Quantum energy of scalar vibrations on a two-dimensional net with coordination 5 and 6 at T = 1/4

The infinite net has sites A, B, C and D in each cell (r₁,r₂). The bonds are A–B, A–C, A–C(0,−1), A–D, A–D(0,−1), B–C, B–C(−1,0), B–C(−1,−1), B–D, B–D(0,−1), C–D and their translates, where a bare letter means cell 0. Each site has one displacement u, with mass 1. Bonds have energy ½κ(u − u′)², with κ = 1 on every bond. With ħ and Boltzmann's constant 1, bound W, the excess of the quantum over the classical mean energy per mode.

Bounds are rounded outwards (lower ones down, upper ones up), and the gaps between them come from the printed numbers.

W is the mean of g = T(y coth y − 1), y = 2√x, over the eigenvalues x = ω² of D, the matrix of force constants. As a sum of 2Tx/(x + ν²) over Matsubara frequencies ν, g(x) has derivatives of alternating sign. The absolute entries of D map the site weights (2, 3, 3, 2) to (23, 33, 33, 23), at most 23/2 times as much, so x ≤ 23/2.

Summing the squares in a row of Dᵏ gives the diagonal of D²ᵏ.
At A and D, D²: 5² + 5×1² = 30; D⁴: 30² + 10² + 9² + 3×8² + 4×2² + 5×1² = 1294; D⁶: 193² + 89² + 73² + 2×56² + 55² + 31² + 27² + 2×26² + 16² + 15² + 13² + 12² + 11² + 2×4² + 4×3² + 4×2² + 13×1² = 63850.
At B and C, D²: 6² + 6×1² = 42; D⁴: 42² + 2×12² + 2×10² + 9² + 8² + 5×2² + 9×1² = 2426; D⁶: 313² + 2×121² + 2×89² + 73² + 55² + 3×31² + 27² + 26² + 3×16² + 15² + 2×14² + 13² + 12² + 11² + 5² + 4² + 3×3² + 5×2² + 10×1² = 157652.

For k = 0, 1, …, the moments mₖ = ⟨xᵏ⟩ begin 1, 11/2, 36, 253, 1860, 14153, 110751, 887007. The means of (23/2 − x)xᵏ begin 6, 109/4, 161, 2099/2, 7237, 104017/2.

A Gauss, Radau or Lobatto rule replaces the spectrum by a few weighted nodes with the same moments up to order K, fixing none, one or both ends of x's range as nodes. The others are the roots of a polynomial that is orthogonal under the weight which vanishes at those ends. The rule integrates a Hermite interpolant of g, whose remainder has one sign, so rules with a node at 0 give lower bounds and the others upper bounds.
K = 1: Lobatto gives (12/23) g(0) + (11/23) g(23/2), so W ≥ 0.691.
   Gauss gives g(11/2), so W ≤ 0.923.
K = 2: Radau gives (23/144) g(0) + (121/144) g(72/11), so W ≥ 0.864.
   Radau gives (144/167) g(109/24) + (23/167) g(23/2) ≈ 0.704 + 0.199, so W ≤ 0.903.
K = 3: Lobatto gives 0.1207 g(0) + 0.8248 g(644/109) + 0.05450 g(23/2) ≈ 0 + 0.796 + 0.079, so W ≥ 0.875.
   Gauss, from the roots of 23x² − 220x + 382, gives 0.3567 g(2.280) + 0.6433 g(7.286) ≈ 0.1814 + 0.7074, so W ≤ 0.889.
K = 4: Radau, from the roots of 191x² − 2244x + 5902, gives (218/2951) g(0) + 0.44737 g(3.9750) + 0.478756 g(7.77366) ≈ 0 + 0.3344 + 0.5477, so W ≥ 0.8821.
   Radau, from the roots of 3575x² − 30556x + 42846, gives 0.275275 g(1.768) + 0.70349 g(6.7793) + 0.0212365 g(23/2) ≈ 0.11599 + 0.74002 + 0.03070, so W ≤ 0.8868.
K = 5: Lobatto, from the roots of 21423x² − 225910x + 509654, gives 0.05988 g(0) + 0.3456 g(3.270) + 0.5840 g(7.275) + 0.010548 g(23/2) ≈ 0 + 0.2265 + 0.6416 + 0.0152, so W ≥ 0.8833.
   Gauss, from the roots of 872x³ − 12965x² + 52964x − 45178, gives 0.18037 g(1.1534) + 0.52308 g(5.4071) + 0.29655 g(8.3076) ≈ 0.05444 + 0.47750 + 0.35324, so W ≤ 0.8852.
K = 6: Radau, from the roots of 22589x³ − 371829x² + 1794659x − 2281914, gives 0.0359858 g(0) + 0.202242 g(1.99862) + 0.537137 g(5.91075) + 0.224635 g(8.55125) ≈ 0 + 0.09340 + 0.51874 + 0.27229, so W ≥ 0.88443.
   Radau, from the roots of 1403918x³ − 19526985x² + 73762048x − 56597194, gives 0.16129 g(1.0249) + 0.447223 g(4.97098) + 0.38767 g(7.9131) + 0.0038149 g(23/2) ≈ 0.04422 + 0.38689 + 0.44836 + 0.00551, so W ≤ 0.88498.

Gaps are relative to the last row's midpoint, W ≈ 0.885, and some odd K are skipped.
K | W ≥ | W ≤ | gap/W
6 | 0.88443 | 0.88498 | 0.062%
7 | 0.88455 | 0.88477 | 0.025%
8 | 0.884657 | 0.884735 | 0.0088%
10 | 0.884687 | 0.884699 | 0.0014%
12 | 0.8846916 | 0.8846932 | 0.00018%
13 | 0.88469195 | 0.88469255 | 6.8×10⁻⁵%
These rules and 20 exact moments took 0.1 s. The Wigner–Kirkwood series begins 11/6 − 16/5 + 8096/945 − 7936/315 ≈ −17.99, with growing terms. Over a range of T, K = 8 gives:
T | W ≥ | W ≤
1 | 0.415408 | 0.415409
1/2 | 0.672398 | 0.672399
1/4 | 0.884657 | 0.884735
1/8 | 1.0051 | 1.0062
1/16 | 1.0662 | 1.0686

Taking diagonal elements on C alone, with moments 1, 6, 42, 313, 2426, 19346, …, bounds its kinetic energy per coordinate: 0.59436171 ≤ ⟨p²/2m⟩ ≤ 0.59436200, where classically it is 1/8.